How low can the lattice energy of rigid-ion Na₄F₂O be, over all crystal structures?

Ions are modelled as classical hard spheres with central point charges: Na⁺ of radius 1 Å, F⁻ of radius 1.35 Å and O²⁻ of radius 1.4 Å. Two ions that don't overlap have the energy Z_i Z_j/r, with r in Å, so the unit is e²/(4πε₀ Å), about 14.4 eV. The radii only define a model, which needn't reproduce a real compound. Bound E₀, the infimum of the Ewald energy per formula unit over all periodic arrangements with the composition Na₄F₂O, at any density and with any cell.

Bounds are rounded outwards (lower ones down, upper ones up), and the separate crystals' energies up. Gaps come from the printed bounds, as does the final percentage saved, which is rounded up.

Onsager spreads each charge over its ion's surface. By Newton's theorem no pair energy changes, and the total with the self-energies Z²/(2R) is a nonnegative field energy. So E₀ ≥ −(4/1 + 2/1.35 + 4/1.4)/2 ≈ −(4 + 1.4815 + 2.8571)/2 ≥ −4.170. Shells of like sign may overlap, since that only lowers their repulsion. So the cations' shells can grow by δ if the anions' shrink by δ. The best δ solves 4/(1 + δ)² = 2/(1.35 − δ)² + 4/(1.4 − δ)², and δ = 0.07 gives E₀ ≥ −(4/1.07 + 2/1.28 + 4/1.33)/2 ≈ −(3.7383 + 1.5625 + 3.0075)/2 ≥ −4.155.

The contact distances are Na–Na 2, Na–F 2.35, Na–O 2.4, F–F 2.7, F–O 2.75, O–O 2.8, and the radius ratios are 0.74 and 0.71. Each structure type (or its antitype) below has its free parameters tuned within a range and is shrunk until ions touch. Only the nearest shells are listed.
type | F around Na | O around Na | touching, to 0.5% | volume (Å³) | E, at most
spinel | 3 at 2.36, 1 at 4.07 | 1 at 2.40, 3 at 4.18 | Na–F, Na–O | 124 | −3.312
K₂NiF₄ (c/a = 2.8) | 0.5 at 2.35, 2 at 3.10 | 1.5 at 2.40–2.41, 4 at 5.37 | Na–F, Na–O | 155 | −3.222
The first is Fd-3m (origin choice 1) with a = 9.969, O at (0, 0, 0), F at (5/8, 5/8, 5/8), Na at (0.389, 0.389, 0.389). Separate crystals, 2 NaF (CsCl type, −0.750 each) + Na₂O (fluorite type, −2.099), give −3.599, which is lower.
The spinel type lies 0.843 above the better smearing bound. No shells overlap in it, so all of that is field energy.

More generally, replace each pair energy by a smooth h_ij(r) that is no larger beyond contact. If the matrix of Fourier transforms ĥ_ij(k) is positive semidefinite, the sum of h over all pairs and self-pairs is a sum of squares over k, so E₀ ≥ −[4h_NaNa(0) + 2h_FF(0) + h_OO(0)]/2. A semidefinite program takes h_ij as a Gaussian-smoothed pair energy plus a polynomial in r² times a Gaussian, and interval arithmetic verifies it. Its dual is the relaxed optimum, a set of neighbour shells (uncertified, and counted only above 0.02 neighbours) that no crystal need have. Gaps are relative to the best lattice energy found.
method | F touching Na | O touching Na | h_NaNa(0), h_FF(0), h_OO(0) | lower bound | gap | seconds (per Gaussian width)
ionic radii | – | – | 1.000, 0.741, 2.857 | −4.170 | 16% | –
shifted radii | – | – | 0.935, 0.781, 3.008 | −4.155 | 15% | –
degree 3 | 3.49 | 3.27 | 0.818, 0.732, 2.812 | −3.774 | 4.9% | 1.0
degree 7 | 3.13 | 3.02 | 0.822, 0.708, 2.727 | −3.716 | 3.3% | 2.1
degree 15 | 3.09 | 2.99 | 0.823, 0.705, 2.717 | −3.710 | 3.1% | 4.4
degree 23 | 3.09 | 2.99 | 0.823, 0.705, 2.717 | −3.710 | 3.1% | 7.1
So −3.710 ≤ E₀ ≤ −3.599.

nearest shells | relaxed optimum | spinel type
Na around Na | 9.49 at 2.82, 17.4 at 4.32 | 3 at 3.13, 6 at 3.54
F around Na | 3.09 at 2.35, 8.65 at 4.51 | 3 at 2.36, 1 at 4.07
O around Na | 2.99 at 2.40, 8.37 at 4.57 | 1 at 2.40, 3 at 4.18
F around F | 1.73 at 3.28, 4.21 at 4.67 | 6 at 3.52, 12 at 6.10
O around F | 4.94 at 3.34, 2.58 at 4.73 | 6 at 4.13, 8 at 6.47
O around O | 6.1 at 3.40, 6.4 at 4.79 | 4 at 4.32, 12 at 7.05
Without the hard cores between like charges, the gap grows by less than a hundredth of itself.

So forming Na₄F₂O from the separate crystals above can save at most 3.1% of their lattice energy.